Vibrational levels v = 0 to 7 of ¹³⁰Te³⁵Cl

The ²Π state of ¹³⁰Te³⁵Cl, not rotating and with electron spin ignored, is modelled in cm⁻¹ on the whole line by

H = −1.377 d²/dx² + V, V = 26740y² + 200y³ + 1000y⁴ − 500y⁵, y = 1 − e⁻ˣ < 1.

Here x = 1.5(r − 2.334) for a bond length r in Å, and the reduced mass 27.552 u gives the kinetic coefficient K = 1.377. V was fitted to CCSD(T)/def2-TZVPP energies from 2.13 to 2.64 Å (rms error 0.5 cm⁻¹ about its unrounded minimum) and made to keep a single well outside that range; the rounded numbers define H.

Enclose the eigenvalues E₀ < … < E₇. Could a single Morse curve have these 8 levels? All claims are about this model, not about experiment.

Bounds, including derived ones and any figure marked "at least", are rounded outwards (lower ones down, upper ones up). Unless stated otherwise, widths and differences come from the printed numbers.

A lower bound on E₇ from a trial function needs one on E₈ first. The Morse curve M = 26900(y + 0.0003)² − 8 lies under V, since V − M ≈ 7.998 − 16.14y − 160y² + 200y³ + 1000y⁴ − 500y⁵ is never negative for y ≤ 1 (Sturm's theorem). Its levels, 385.0378(v + ½) − 1.377(v + ½)² − 8, are lower bounds by the min–max principle: E₀ ≥ 184.1, E₁ ≥ 566.4, E₂ ≥ 945.9, E₃ ≥ 1322.7, E₄ ≥ 1696.7, E₅ ≥ 2068.0, E₆ ≥ 2436.5, E₇ ≥ 2802.3 and E₈ ≥ 3165.3.

As trial functions take φ_v = exp(−(139.126 − v)x − 139.6e⁻ˣ) L_v^(278.252 − 2v)(279.2e⁻ˣ), with L a Laguerre polynomial. They are the eigenfunctions of a Morse curve close to 26835(y + 0.000186)², and their mean energies ε and variances σ² are rational. Kato's inequalities, ε − σ²/(β − ε) ≤ E_v ≤ ε + σ²/(ε − α) for E_(v−1) ≤ α < ε < β ≤ E_(v+1), pass each level's best bound so far to its neighbour. Going down, the first step is 2805.79943 − 3.001/(3165.3 − 2805.79943) for E₇. Going up from E₀ ≤ 191.5857, the first step is 572.79024 + 0.8665/381.20454 for E₁.

v | ε | σ² | lower | upper
0 | 191.58568 | 0.3858 | 191.5846 | 191.5857
1 | 572.79024 | 0.8665 | 572.7879 | 572.7926
2 | 951.41949 | 1.101 | 951.4165 | 951.4225
3 | 1327.46948 | 1.102 | 1327.4665 | 1327.4725
4 | 1700.93628 | 1.004 | 1700.9335 | 1700.9390
5 | 2071.81605 | 1.046 | 2071.8132 | 2071.8189
6 | 2440.10502 | 1.570 | 2440.1007 | 2440.1093
7 | 2805.79943 | 3.001 | 2805.7910 | 2805.8077

Lehmann's method uses all functions at once: if (H − λ)(H − 3165.3) is negative on a j-dimensional space, at least j levels lie between λ and 3165.3, and as at most 8 lie below that, E_(8−j) > λ. Take exp(−(132.126 + k)x − 139.6e⁻ˣ) for k = 0, …, N − 1, which span φ₀ to φ₇ at N = 8. With Ritz values from above, the widths for some of the levels, in parts per million of the fundamental (381.2 cm⁻¹), are as follows. The first row is the table above, and the others are taken before rounding. Only the first row's time includes optimizing the exponents.

functions | E₀ | E₁ | E₃ | E₅ | E₆ | E₇ | time
one each | 2.9 | 12 | 16 | 15 | 23 | 44 | 700 ms
N = 8 | <0.001 | <0.001 | 0.051 | 1.6 | 4.2 | 18 | 10 ms
N = 12 | <0.001 | <0.001 | <0.001 | <0.001 | <0.001 | 0.15 | 10 ms
N = 16 | <0.001 | <0.001 | <0.001 | <0.001 | <0.001 | <0.001 | 20 ms

For v = 3 and 4, ε is provably below E_v (by up to 0.00018), so the mean alone would have been a false upper bound. The best of these enclosures for ¹³⁰Te³⁵Cl, rounded outwards, are:

v | E_v | E_v − 2E_(v−1) + E_(v−2)
0 | [191.58484, 191.58485] | –
1 | [572.78971, 572.78972] | –
2 | [951.41934, 951.41935] | [−2.57526, −2.57522]
3 | [1327.46961, 1327.46962] | [−2.57938, −2.57934]
4 | [1700.93646, 1700.93647] | [−2.58344, −2.58340]
5 | [2071.81589, 2071.81590] | [−2.58744, −2.58740]
6 | [2440.10398, 2440.10399] | [−2.59136, −2.59132]
7 | [2805.79686, 2805.79687] | [−2.59523, −2.59519]

A Morse spectrum has equal second differences, so these levels are not one. Extrapolating it from the lowest three gives 21E₂ − 35E₁ + 15E₀ for v = 7. That lies in [2805.93854, 2805.93925], and is too high by at least 0.14 cm⁻¹.

Gaps and ratios use the printed bounds unless stated. Intermediate decimals and uncertified values are each rounded from full precision.